An expectation value from energy bounds for a cosh-type well in four-dimensional hyperbolic space

(a) A particle in four-dimensional hyperbolic space of curvature −1 has H = −∇² + V with V = (1/4) cosh⁴r − 20 sech⁶r (ħ²/2m = 1), where r is the distance from a fixed point. E₀ is its lowest energy. Enclose ⟨sech²r⟩₀, the average in the eigenstate of energy E₀.
(b) As in (a), with V = 9 cosh⁴r − 20 sech⁶r.

Bounds are rounded outwards (lower ones down, upper ones up). Gaps and percentages come from the rounded numbers as printed.

(a) The ground state has no node, so work among radial states. Here ∇²ψ = ψ″ + 3ψ′ coth r, with weight sinh³r. Put y = sech²r ∈ (0, 1], so that y′ = −2y tanh r, tanh²r = 1 − y and V = 1/(4y²) − 20y³.

If H + λO ≥ e, then E₀ + λ⟨O⟩₀ ≥ e. With an upper bound on E₀, each sign of λ bounds ⟨O⟩₀ from one side. Here O = y. The state ψ = (sech r)^a has ⟨yⁿ⁺¹⟩/⟨yⁿ⟩ = (2a + 2n − 3)/(2a + 2n + 1), and kinetic energy 4a²/(2a + 1). So ⟨H⟩ = 4a²/(2a + 1) + (2a − 1)(2a − 3)/(4(2a − 7)(2a − 5)) − 20(2a − 1)(2a − 3)/((2a + 3)(2a + 5)), which has a minimum near a = 5.03, and a = 5 gives E₀ ≤ 100/11 + 21/20 − 84/13 = 10523/2860 < 3.680. That decimal is used below.

For real W(r), integrating ‖ψ′ + Wψ‖² by parts gives H = A†A + U, with A = d/dr + W and U = V + div W − W², where div W = W′ + 3W coth r. As A†A ≥ 0, H ≥ inf U, and a number lies under U if the difference can be written with no negative term.

With λ = 7, V becomes 1/(4y²) + 7y − 20y³. For W = (11/4 + 9y²/4) tanh r,
  div W = 33/4 + 11y/4 − 9y²/4 + 45y³/4 and W² = 121/16 − 121y/16 + 99y²/8 − 99y³/8 + 81y⁴/16 − 81y⁵/16
  U = 1/(4y²) + 11/16 + 277y/16 − 117y²/8 + 29y³/8 − 81y⁴/16 + 81y⁵/16
  y²(U − 41/6) = 1/4 − 295y²/48 + 277y³/16 − 117y⁴/8 + 29y⁵/8 − 81y⁶/16 + 81y⁷/16 = y(y − 1/3)²[(y − 5/6)²(363/64 + 27y/4 + 81y²/16) + (1 − y)(841/192 − 4y) + 11/768] + (47/54)(y − 25/47)² + 19/5076 ≥ 0
so H + 7O ≥ 41/6 > 6.833. Hence ⟨O⟩₀ ≥ (41/6 − 3.68)/7 = 473/1050 > 0.450.

With λ = −7, V becomes 1/(4y²) − 7y − 20y³. For W = (5/(24y) + 17/4 + 25y²/12) tanh r,
  div W = 25/(24y) + 301/24 + 17y/4 − 25y²/12 + 125y³/12 and W² = 25/(576y²) + 995/(576y) + 391/24 − 619y/36 + 2425y²/144 − 425y³/24 + 625y⁴/144 − 625y⁵/144
  U = 119/(576y²) − 395/(576y) − 15/4 + 130y/9 − 2725y²/144 + 65y³/8 − 625y⁴/144 + 625y⁵/144
  y²(U + 21/20) = 119/576 − 395y/576 − 27y²/10 + 130y³/9 − 2725y⁴/144 + 65y⁵/8 − 625y⁶/144 + 625y⁷/144 = (y − 4/5)²[(y − 1/3)²(604/243 + 5485y/432 + 2375y²/432 + 625y³/144) + 20597/874800 + 757y/58320] + (1/16)(y − 91/200)² + 47/25600 ≥ 0
so H − 7O ≥ −21/20 = −1.05. Hence ⟨O⟩₀ ≤ (−21/20 − 3.68)/(−7) = 473/700 < 0.676.

So 0.450 ≤ ⟨sech²r⟩₀ ≤ 0.676, a gap of 116% of the observable's standard deviation (0.194). Numerically (uncertified) ⟨sech²r⟩₀ ≈ 0.6244. On the same scale the lower bound misses it by 90%, and the upper by 27%.

(b) Put y = sech²r ∈ (0, 1], so that y′ = −2y tanh r, tanh²r = 1 − y and V = 9/y² − 20y³.

The state ψ = (sech r)^a has ⟨yⁿ⁺¹⟩/⟨yⁿ⟩ = (2a + 2n − 3)/(2a + 2n + 1), and kinetic energy 4a²/(2a + 1). So ⟨H⟩ = 4a²/(2a + 1) + 9(2a − 1)(2a − 3)/((2a − 7)(2a − 5)) − 20(2a − 1)(2a − 3)/((2a + 3)(2a + 5)), which has a minimum near a = 9.15, and a = 9 gives E₀ ≤ 324/19 + 2295/143 − 1700/161 < 22.55. That decimal is used below.

With λ = 17, V becomes 9/y² + 17y − 20y³. For W = (7/(4y) + 11/2) tanh r,
  div W = 35/(4y) + 59/4 + 11y/2 and W² = 49/(16y²) + 259/(16y) + 11 − 121y/4
  U = 95/(16y²) − 119/(16y) + 15/4 + 211y/4 − 20y³
  y²(U − 35) = 95/16 − 119y/16 − 125y²/4 + 211y³/4 − 20y⁵ = (1 − y)[(y − 3/5)²(97/20 + 44y + 20y²) + 8(y − 18/25)² + 443/10000] ≥ 0
so H + 17O ≥ 35. Hence ⟨O⟩₀ ≥ (35 − 22.55)/17 = 249/340 > 0.732.

With λ = −17, V becomes 9/y² − 17y − 20y³. For W = (3/(4y) + 67/8) tanh r,
  div W = 15/(4y) + 195/8 + 67y/8 and W² = 9/(16y²) + 12/y + 3685/64 − 4489y/64
  U = 135/(16y²) − 33/(4y) − 2125/64 + 3937y/64 − 20y³
  y²(U − 67/8) = 135/16 − 33y/4 − 2661y²/64 + 3937y³/64 − 20y⁵ = (y − 7/10)²[(1 − y)(5083/320 + 48y + 20y²) + 1951/1600] + (4533/80000 − 53y/1280) ≥ 0
so H − 17O ≥ 67/8 = 8.375. Hence ⟨O⟩₀ ≤ (67/8 − 22.55)/(−17) = 567/680 < 0.834.

So 0.732 ≤ ⟨sech²r⟩₀ ≤ 0.834, a gap of 84% of the observable's standard deviation (0.121). Numerically (uncertified) ⟨sech²r⟩₀ ≈ 0.7884. On the same scale the lower bound misses it by 47%, and the upper by 38%.